Moment hierarchy for the transverse-field Ising ferromagnet on the pendant-spin triangular lattice, J = (−1, −1), h = 2.5

Spins 1/2 with Pauli matrices X, Y, Z sit on the infinite triangular lattice with one extra site hanging from every site. Its 2D cell has two sites (A, B), and A(1,0) is A shifted by (1,0) cells. Each cell's four bonds form two symmetry classes:
class 1, J₁ = −1: A–A(1,0), A–A(0,1), A–A(1,−1) (making a connected net)
class 2, J₂ = −1: A–B (to the pendant sites, making dimers)
H = Σ J ZᵢZⱼ − h Σ Xᵢ counts each bond once, with h = 2.5. Bound the ground-state energy per site, e.

Bounds and proved ranges are rounded outwards (lower ends down, upper ends up). Gaps and percentages come from the printed numbers.

Let z₁, z₂ be the means of ⟨ZZ⟩ over each class and x(A), x(B) those of ⟨X⟩ over each letter's sites. Then e = −1.5 z₁ − 0.5 z₂ − 1.25 x(A) − 1.25 x(B). Squares give a first bound. Products are symmetrized, so that anticommuting strings cancel, and a string outside H is bounded by ±1.
Call A site 0 and A(1,0), A(−1,0), A(0,1), A(0,−1), A(1,−1), A(−1,1), B sites 1 to 7, with T₁ = Z₀Z₁+Z₀Z₂+Z₀Z₃+Z₀Z₄+Z₀Z₅+Z₀Z₆, T₂ = Z₀Z₇ and T₃ = X₀. For V = −1.67 + 0.23 T₁ + T₃,
  0 ≤ V² = 2.7889 − 0.7682 T₁ − 3.34 T₃ + 0.0529 T₁² + 0.46 T₁T₃ + T₃².
On average T₁ = 6z₁, T₃ = x(A), T₁² ≤ 24 + 12z₁, T₁T₃ = 0 and T₃² = 1, so −3.9744 z₁ − 3.34 x(A) ≥ −5.0585.
Call B site 0 and A site 1, with T₁ = Z₀Z₁ and T₂ = X₀. For V = −1.08 + 0.4 T₁ + T₂,
  0 ≤ V² = 1.1664 − 0.864 T₁ − 2.16 T₂ + 0.16 T₁² + 0.8 T₁T₂ + T₂².
On average T₁ = z₂, T₂ = x(B), T₁² = 1, T₁T₂ = 0 and T₂² = 1, so −0.864 z₂ − 2.16 x(B) ≥ −2.3264.
Multiplying by 0.3743 and 0.5787 and adding gives e ≥ −3.23969 + R, with the remainder R = −0.01239 z₁ − 0.000004 z₂ + 0.00017 x(A) − 0.000008 x(B) (rounded away from zero). Since z₁ ≤ 1, z₂ ≤ 1, x(A) ≥ −1 and x(B) ≤ 1, R ≥ −0.01258. So e ≥ −3.2523.

Any state bounds e from above. These repeat a unit along the given cell vectors, perhaps with commuting or disjoint gates on top, so that interval arithmetic can evaluate them on the infinite lattice.
optimized unit | repeated by | e ≤
two unentangled spins | (1,0) (0,1) | −3.0914
two spins with 4 commuting gates exp(−iθSᶻSᶻ), one a bond, in local axes | (1,0) (0,1) | −3.0973
one 16-site cluster | (3,−2) (1,2) | −3.0967
one 16-site cluster joined by two 4-site gates | (2,−2) (1,3) | −3.0973

The matrix ⟨P†Q⟩ over any list of operators is positive semidefinite in every state. A ground state averaged over symmetries keeps its energy, so entries can be equated under translations and 12 point operations, and many vanish or coincide by spin symmetries and time reversal. Optimizing over the remaining entries, or moments, is a semidefinite program, whose dual certificate is verified in interval arithmetic. Lists are centred on A and B, with 1 included, and reach is the sum of an operator's sites' distances from the centre, in bonds. For example, with A, A(1,0), B, A(−1,0) as sites 0 to 3, the matrix's real part includes
P \ Q | Z₀ | Z₁ | Z₂ | Z₃ | iY₀
Z₀ | 1 | z₁ | z₂ | z₁ | x(A)
Z₁ | z₁ | 1 | ⟨Z₁Z₂⟩ | ⟨Z₁Z₃⟩ | 0
Z₂ | z₂ | ⟨Z₁Z₂⟩ | 1 | ⟨Z₁Z₂⟩ | 0
Z₃ | z₁ | ⟨Z₁Z₃⟩ | ⟨Z₁Z₂⟩ | 1 | 0
iY₀ | x(A) | 0 | 0 | 0 | 1

rung | operators added (how many at each centre) | moments | e ≥ | relative gap to −3.0973 | uncertified z₁, z₂, x(A), x(B) | seconds
1 | X, Y, Z to reach 1 (24+6); H's own bond strings to reach 1 (7+1) | 22 | −3.1429 | 1.5% | 0.81, 0.35, 0.47, 0.94 | <0.1
2 | X, Y, Z to reach 2 (78+24); H's own bond strings to reach 2 (13+1) | 76 | −3.1238 | 0.86% | 0.82, 0.35, 0.44, 0.94 | <0.1
3 | other Pauli strings on bonds to reach 2 (104+8) | 235 | −3.1029 | 0.18% | 0.83, 0.33, 0.42, 0.94 | 0.3
4 | products of spins two steps apart to reach 2 (297+54) | 998 | −3.1000 | 0.087% | 0.83, 0.33, 0.41, 0.94 | 3
5 | X, Y, Z to reach 3 (168+78); H's own bond strings to reach 5 (91+37); other Pauli strings on bonds to reach 4 (392+104) | 3167 | −3.0987 | 0.045% | 0.83, 0.33, 0.41, 0.94 | 28

Starting from rung 4's −3.1000, each group of operators is either dropped or extended by one shell, and the extensions' gains were used to choose rung 5:
operators | e ≥ if dropped | next reach (how many) | moments | e ≥ if extended
X, Y, Z | −3.1003 | 3 (168+78) | 1436 | −3.0995
H's own bond strings | −3.1002 | 3 (37+7) | 1116 | −3.0998
other Pauli strings on bonds | −3.1017 | 3 (296+56) | 1772 | −3.0990
products of spins two steps apart | −3.1029 | 3 (621+54) | 2399 | −3.0990
Dropping products of spins two steps apart costs most, 0.0029 or 107% of that rung's gap.

Rung 5 raises the −3.2523 worked out above to −3.0987, with a separate certificate that isn't printed. So −3.0987 ≤ e ≤ −3.0973. Quantum Monte Carlo on 968 sites at temperature 1/10 gives an uncertified −3.0980 ± 0.0006. Minimizing and maximizing a mean under rung 4 and e ≤ −3.0973 bounds it too.
symmetry-averaged mean | rung 5, uncertified | best trial state | proved range
z₁ | 0.833 | 0.835 | 0.793 to 0.864
z₂ | 0.329 | 0.329 | 0.273 to 0.384
x(A) | 0.409 | 0.405 | not run
x(B) | 0.939 | 0.939 | 0.915 to 0.959
ZZ on A–B(1,0) (2 steps) | 0.310 | not run | 0.254 to 0.365
ZZ on A–A(1,1) (2 steps) | 0.829 | not run | 0.788 to 0.862
ZZ on A–B(1,1) (3 steps) | 0.310 | not run | 0.252 to 0.365
ZZ on A–B(2,0) (3 steps) | 0.310 | not run | not run
ZZ on A–B(2,1) (4 steps) | 0.310 | not run | not run

At other values of h, rung 4 and a state with commuting gates, its repeating unit and angles chosen afresh for each row, give these bounds, beside the rung's uncertified means:
h | e ≥ | e ≤ | relative gap | z₁ | z₂ | x(A) | x(B) | ZZ on A–B(1,0)
1 | −2.2449 | −2.2448 | 0.0045% | 0.98 | 0.70 | 0.15 | 0.71 | 0.69
1.5 | −2.4890 | −2.4886 | 0.016% | 0.94 | 0.53 | 0.23 | 0.84 | 0.53
2 | −2.7774 | −2.7763 | 0.040% | 0.90 | 0.41 | 0.32 | 0.90 | 0.40
3 | −3.4526 | −3.4472 | 0.16% | 0.75 | 0.27 | 0.51 | 0.96 | 0.24
3.5 | −3.8337 | −3.8238 | 0.26% | 0.64 | 0.21 | 0.61 | 0.97 | 0.18
4.5 | −4.6802 | −4.6563 | 0.51% | 0.37 | 0.14 | 0.81 | 0.99 | 0.08